Combining N-representability conditions on a budget: 8 electrons in 8 orbitals of the singlet [B]N with its B–N bond stretched to 1.90 Å

The singlet BH₂N (SMILES [B]N), with its B–N bond stretched from 1.34 to 1.90 Å. It lies in the yz plane. Bond lengths in Å: N–H3 1.01. We keep 8 electrons in 8 localized RHF/def2-SVP orbitals, and freeze the other 6. Filled in the mean field: 1 = σ(N–H3), 2 = s(B), 3 = σ(B–N), 4 = px(N). Empty: 5 = py(B), 6 = px(B), 7 = σ*(B–N), 8 = σ*(N–H3).

H = Σ h_pq E_pq + ½ Σ (pq|rs)(E_pq E_rs − δ_qr E_ps), where E_pq = a_p†a_q + b_p†b_q, and a and b annihilate up and down electrons. Our bounds are for this finite model, defined by these rounded integrals, with h_pq = h_qp, (pq|rs) = (qp|rs) = (rs|pq) and all others zero. Repulsion integrals under 12 were replaced by their mean field. All energies are in millihartree.
h11 = −3795, h22 = −2402, h33 = −3823, h44 = −3404, h55 = −2364, h66 = −2446, h77 = −2833, h88 = −2740, h12 = 9, h13 = −257, h15 = −73, h18 = −526, h23 = −132, h27 = −250, h37 = 475, h38 = −33, h46 = 312, h58 = 33, h78 = −11
(11|11) = 753, (11|22) = 196, (11|33) = 453, (11|44) = 519, (11|55) = 223, (11|66) = 251, (11|77) = 358, (11|88) = 673, (22|22) = 489, (22|33) = 300, (22|44) = 231, (22|55) = 451, (22|66) = 436, (22|77) = 392, (22|88) = 189, (33|33) = 668, (33|44) = 527, (33|55) = 339, (33|66) = 358, (33|77) = 522, (33|88) = 441, (44|44) = 579, (44|55) = 258, (44|66) = 296, (44|77) = 407, (44|88) = 487, (55|55) = 483, (55|66) = 421, (55|77) = 409, (55|88) = 214, (66|66) = 457, (66|77) = 413, (66|88) = 240, (77|77) = 510, (77|88) = 346, (88|88) = 665
(13|13) = 24, (14|14) = 41, (17|17) = 17, (18|18) = 165, (25|25) = 90, (26|26) = 84, (27|27) = 49, (34|34) = 64, (37|37) = 132, (38|38) = 25, (46|46) = 48, (47|47) = 18, (48|48) = 22, (56|56) = 23, (57|57) = 27, (67|67) = 27, (78|78) = 15
(11|13) = 46, (11|15) = 38, (11|17) = 30, (11|18) = 50, (11|27) = 37, (11|37) = −119, (11|38) = 37, (11|46) = −97, (22|17) = −25, (22|18) = 21, (22|27) = −34, (22|37) = 72, (22|46) = 51, (33|13) = 13, (33|17) = −12, (33|18) = 117, (33|23) = 23, (33|27) = 62, (33|37) = −122, (33|38) = −12, (33|46) = −58, (33|78) = 18, (44|13) = 25, (44|15) = 18, (44|17) = 13, (44|18) = 122, (44|27) = 44, (44|37) = −129, (44|46) = −101, (44|78) = 20, (55|15) = −13, (55|17) = −25, (55|18) = 26, (55|37) = 68, (55|46) = 43, (66|17) = −21, (66|18) = 38, (66|27) = 13, (66|37) = 49, (66|46) = 39, (77|17) = −18, (77|18) = 83, (77|23) = 17, (77|27) = 36, (77|37) = −19, (77|78) = 14, (88|13) = 32, (88|15) = 33, (88|17) = 29, (88|18) = 17, (88|27) = 35, (88|37) = −121, (88|38) = 27, (88|46) = −90
(13|18) = 14, (13|37) = −17, (13|38) = 21, (14|16) = −14, (14|34) = 27, (14|48) = 24, (15|37) = −13, (17|37) = −15, (17|46) = −12, (18|37) = −53, (18|46) = −35, (18|58) = 13, (18|78) = 17, (23|27) = 22, (24|26) = 19, (25|57) = 22, (26|34) = 16, (26|67) = 21, (34|47) = −22, (34|48) = 15, (34|67) = 22, (35|57) = 15, (37|46) = 61, (38|78) = −15

What is the best lower bound on the energy E of the lowest singlet that we can find, if the conditions that we add to P, Q and G may cost 8000 in all? The variational 2-RDM (two-electron reduced density matrix) lower bound, or bootstrap, is a semidefinite program. Its unknowns are the one- and two-body moments (expectation values), and it minimizes ⟨H⟩ under conditions that the true state meets. The moments that it finds, the minimizer, need not be those of any state. They can be taken real, and averaged over spin rotations and the changes of orbitals' signs that leave H unchanged. We start with the sum rules ⟨N⟩ = 8, ⟨E_pq N⟩ = 8⟨E_pq⟩ and ⟨S²⟩ = 0, and with ⟨O†O⟩ ≥ 0 for every O that removes two electrons (the P condition), adds two (Q) or moves one (G).

For orbital 1, say, n1 = E11, m1 = 2 − n1, S1 is its spin, and z1, s1 and d1 project on zero, single and double occupation. A configuration lists the number of electrons in each orbital. The upper bound comes from a truncated configuration-interaction (CI) trial state, here multireference CISD (up to two electrons moved from 22220000, 20222000 or 20220200), at −15798.305. Its main configurations, with their weights rounded down, are 22220000 88.4%, 20222000 3.5%, 20220200 2.0%, 22210100 1.6%, 22110110 1.1%, 22020020 0.70%. We build several such states with the help of full CI, which is affordable here, and pick one with a small error. Full CI also guides the search, by showing how much is left to gain. Numbers are computed in floating point unless they are called proved. Proved bounds are rounded outwards. Unproved energies and gains can be off by 1 in their last digit, as we round them so that they add up. Working uses the printed numbers, an expectation value given without working uses the unrounded moments, and a 0 may be a small number rounded.

P, Q and G give −15819.114, which leaves a gap of 20.809. We show a few of the moments, rounded, in units of 10⁻³. We mostly pick ones that differ a lot from the trial state's, or that a test below depends on.
moment | meaning | trial state | minimizer
d8 | σ*(N–H3) doubly occupied | 7 | 12
m4 | holes in px(N) | 41 | 96
m2m4 | holes in s(B) times holes in px(N) | 5 | 92
m4n6 | holes in px(N) times electrons in px(B) | 48 | 138
m4n8 | holes in px(N) times electrons in σ*(N–H3) | 2 | 35
S4·S8 | spin correlation of px(N) and σ*(N–H3) | 0 | 4
E64 | an electron from px(N) to px(B) | 168 | 175
Against the trial state, the minimizer changes the terms of H that move no electrons by +47.08. Among the others, it saves most on moving an electron from px(N) to px(B) (−9.30), then an electron from σ(B–N) to σ*(B–N) (−7.29), then two electrons from σ(B–N) and px(N) to px(B) and σ*(B–N) (−7.24).
With K = n5 + n6 + n7 + n8 electrons excited, ⟨K(K − 1)⟩/⟨K⟩ would be 1 for double excitations alone. It is 1.00 in the trial state and 2.09 in the minimizer, whose excitations come in larger bunches.

Erdahl's T1 condition is ⟨O†O + OO†⟩ ≥ 0 for any sum O of products of three annihilators. The three-body terms cancel. T2 is like T1, but for products of a creator followed by two annihilators. The negative eigenvalues of the whole T1 matrix, over spin orbitals, add up to −607 in those units, with most weight on products of the orbitals 256 (8%), 148 (7%), 227 (5%) and 237 (4%). Those of T2 add up to −2880, led by 2†46 (3%), 6†27 (2%), 6†37 (2%) and 6†18 (2%).

To find the numbered tests, we scan thousands of simple inequalities at the minimizer, and pick a few that it breaks, favouring short ones with a large estimated gain.

(1) The spin of px(N) can couple to σ*(N–H3) only while that holds one electron, and S4·S8 is −¾ in a singlet and ¼ in a triplet. So S4·S8 ≤ ¼ s8.
⟨¼ s8 − S4·S8⟩ = ¼(4) − 4 = −3, which is impossible. The trial state gives 0.7.

(2) An odd number of electrons in σ(N–H3), px(N) and σ*(N–H3) leaves a net spin. With Y = m1 + m4 − n8 − 1 and T = S1 − S4 + S8, Y + 2Tz is odd, so its square is at least 1, and averaging over rotations gives 3Y² + 4T² ≥ 3.
⟨Y²⟩ = ⟨1 − m1 − m4 + 3 n8 + 2 z1 + 2 z4 + 2 d8 + 2 m1m4 − 2 m1n8 − 2 m4n8⟩ = 1000 − 28 − 96 + 3(27) + 2(10) + 2(15) + 2(12) + 2(16) − 2(43) − 2(35) = 907
⟨T²⟩ = ⟨¾ s1 + ¾ s4 + ¾ s8 − 2 S1·S4 + 2 S1·S8 − 2 S4·S8⟩ = ¾(9) + ¾(66) + ¾(4) − 2(−1) + 2(−2) − 2(4) ≈ 49
⟨3Y² + 4T² − 3⟩ = 3(907) + 4(49) − 3000 = −83, which is impossible. The trial state gives 11.6.

(3) An odd number of electrons in σ(N–H3), px(N) and σ*(N–H3) leaves a net spin. With Y = m1 + m4 − n8 − 1 and T = S1 + S4 − S8, Y + 2Tz is odd, so 3Y² + 4T² ≥ 3.
⟨Y²⟩ = ⟨1 − m1 − m4 + 3 n8 + 2 z1 + 2 z4 + 2 d8 + 2 m1m4 − 2 m1n8 − 2 m4n8⟩ = 1000 − 28 − 96 + 3(27) + 2(10) + 2(15) + 2(12) + 2(16) − 2(43) − 2(35) = 907
⟨T²⟩ = ⟨¾ s1 + ¾ s4 + ¾ s8 + 2 S1·S4 − 2 S1·S8 − 2 S4·S8⟩ = ¾(9) + ¾(66) + ¾(4) + 2(−1) − 2(−2) − 2(4) ≈ 53
⟨3Y² + 4T² − 3⟩ = 3(907) + 4(53) − 3000 = −67, which is impossible. The trial state gives 45.

(4) This tests the amplitude for moving a pair from s(B) to px(B) with the T2 operators u = E26a4, v = E24a6 and w = E62a4, writing (u,v) for ⟨u†v + vu†⟩.
(u,u) = ⟨m4 − ½ m2m4 + ½ m2n6 − ½ m4n6 − 2 S2·S6⟩ = 96 − ½(92) + ½(164) − ½(138) − 2(5) = 53
(v,v) = ⟨m4 − ½ m2m4 + ½ m2n6 − ½ m4n6 − 2 S2·S4⟩ = 96 − ½(92) + ½(164) − ½(138) − 2(−7) = 77
(w,w) = ⟨2 − m2 − m4 − n6 + ½ m2m4 + ½ m2n6 + ½ m4n6 − 2 S2·S6⟩ = 2000 − 174 − 96 − 135 + ½(92) + ½(164) + ½(138) − 2(5) = 1782
(u,v) = ⟨−½ m4 + ¼ m2m4 − ¼ m2n6 + ¼ m4n6 + S2·S4 + S2·S6 − S4·S6⟩ = −½(96) + ¼(92) − ¼(164) + ¼(138) + (−7) + 5 − (−41) = 7.5
(u,w) = ⟨E62²⟩ = −329
(v,w) = ⟨−½ E62²⟩ = −½(−329) = 164.5
For O = 5u − 2v + w, (O,O) = 25(53) + 4(77) + 1782 − 20(7.5) + 10(−329) − 4(164.5) = −683, which is impossible. The trial state gives 400.

T2′ extends T2 by letting each of its two squares add its own single annihilators, on any of the same orbitals, to O. Braces limit O to some orbitals. Three sets in braces give the orbitals for each of O's three factors. Doublet or quartet limits O to that spin. We can ask that a few orbitals have a positive reduced density matrix, with only the electron numbers and spins that the other orbitals can complete. Its higher moments are new unknowns, shared with any other condition on those orbitals.
A condition's cost is its number of Lagrange multipliers: one for an equation or inequality, and r(r + 1)/2 for each spin block with r rows, which makes 6304 for P, Q and G. Its least eigenvalue is that of its matrix at the current minimizer, in the moments' units, with a row for each distinct product of operators. Its gain is the rise in the bound when we add it and solve again. A density matrix has a row for each allowed state. Higher moments are chosen to make the least eigenvalue as large as possible, even where kept conditions share them.
These are the candidates, each tried on its own. Some come from the tests. The others are of types drawn at random, with any orbitals picked from many choices for a large estimated gain, at this minimizer or at the one with another candidate added.
condition | cost | least eigenvalue | gain
(a) (2) alone | 1 | – | 0.532
(b) density matrix of {1,4,8} | 105 | −0.38 | 0.920
(c) T2′ on {1,6,8} | 606 | −4.0 | 0.328
(d) density matrix of {2,3,4,7} | 945 | −0.23 | 3.768
(e) quartet T2 on {2,3,4,6,7} | 1275 | −18 | 5.049
(f) density matrices of {2,3,4,7} and {2,5,6,7} | 1890 | −0.37 | 7.927
(g) T1 on {2,4,5,7}{2,3,4,5,6}{3,4,5,6,7} | 2556 | −21 | 5.041
(h) doublet T2 on {1,2,3,4,6,8}†{4}{1,2,3,6,7,8} | 2628 | −14 | 0.972

Do the gains add? We try some pairs.
conditions | cost | sum of their gains | gain together
(a) and (c) | 607 | 0.860 | 0.612
(a) and (d) | 946 | 4.300 | 4.375
(a) and (f) | 1891 | 8.459 | 8.179
(a) and (g) | 2557 | 5.573 | 5.341
(b) and (d) | 1050 | 4.688 | 4.785
(b) and (f) | 1995 | 8.847 | 8.359
(c) and (d) | 1551 | 4.096 | 4.248
(d) and (e) | 2220 | 8.817 | 5.873
(d) and (h) | 3573 | 4.740 | 4.893
(e) and (h) | 3903 | 6.021 | 5.232
(f) and (g) | 4446 | 12.968 | 8.725
(f) and (h) | 4518 | 8.899 | 8.628
Of these pairs, (f) and (g) overlap most, by 4.243. (d) and (h) help each other most, by 0.153.

These are all the combinations that fit the budget and leave no room for another candidate.
conditions | cost | sum of their gains | gain together
(a), (b), (c), (d), (e), (f) and (g) | 7378 | 23.565 | 9.315
(a), (b), (c), (d), (e), (f) and (h) | 7450 | 19.496 | 9.293
(a), (b), (c), (d), (g) and (h) | 6841 | 11.561 | 7.365
(a), (b), (c), (e), (g) and (h) | 7171 | 12.842 | 7.439
(a), (b), (c), (f), (g) and (h) | 7786 | 15.720 | 9.245
(a), (b), (d), (e), (g) and (h) | 7510 | 16.282 | 7.879
We keep (a), (b), (c), (d), (e), (f) and (g). Adding up the separate gains would have made the same choice.

The gap is now 11.494. What is still wrong with the minimizer? The unit is now 10⁻⁴.
moment | meaning | trial state | minimizer
m4 | holes in px(N) | 415 | 762
n6 | electrons in px(B) | 849 | 1183
m1m2 | holes in σ(N–H3) times holes in s(B) | 24 | 395
E64 | an electron from px(N) to px(B) | 1678 | 1720
E73 | an electron from σ(B–N) to σ*(B–N) | −121 | −408
Against the trial state, the minimizer changes the terms of H that move no electrons by +33.38. Among the others, it saves most on moving an electron from px(N) to px(B) (−7.51), then an electron from σ(B–N) to σ*(B–N) (−7.08), then two electrons from σ(B–N) and px(N) to px(B) and σ*(B–N) (−4.61).
⟨K(K − 1)⟩/⟨K⟩ is 1.46, against 1.00 in the trial state.

The negative eigenvalues of T1 add up to −2202, led by 148 (11%), 138 (8%), 158 (5%) and 248 (5%). Those of T2 add up to −10834, led by 2†15 (4%), 7†18 (3%), 6†18 (2%) and 5†28 (2%).

Leaving out each addition in turn would lose 0.000, 0.191, 0.002, 0.000, 0.271, 1.532 and 0.146. So the density matrix of {2,3,4,7}, for one, could now be dropped. For comparison, P, Q and G would leave 10.521 with all of T1 at a cost of 15792, or 4.904 with all of T2′ at a cost of 164856.

For the conditions that we kept, the Lagrange multipliers write H as a constant plus terms with nonnegative expectation values (a sum-of-squares certificate, too long to print). Rounding them and the trial state, checking in exact arithmetic and rounding the result outwards proves −15809.800 ≤ E ≤ −15798.305.
Evaluating the certificate in the trial state shows where the remaining gap is, rounded so as to add up: 0.843 in P, 1.714 in Q, 7.421 in G, 0.295 in the density matrix of {1,4,8}, 0.007 in T2′ on {1,6,8}, 0.211 in the density matrix of {2,3,4,7}, 0.195 in quartet T2 on {2,3,4,6,7}, 0.671 in the density matrices of {2,3,4,7} and {2,5,6,7} and 0.137 in T1 on {2,4,5,7}{2,3,4,5,6}{3,4,5,6,7}. The other condition has under 0.001. Full CI gives −15802.554, so 4.249 of the gap is the trial state's own error.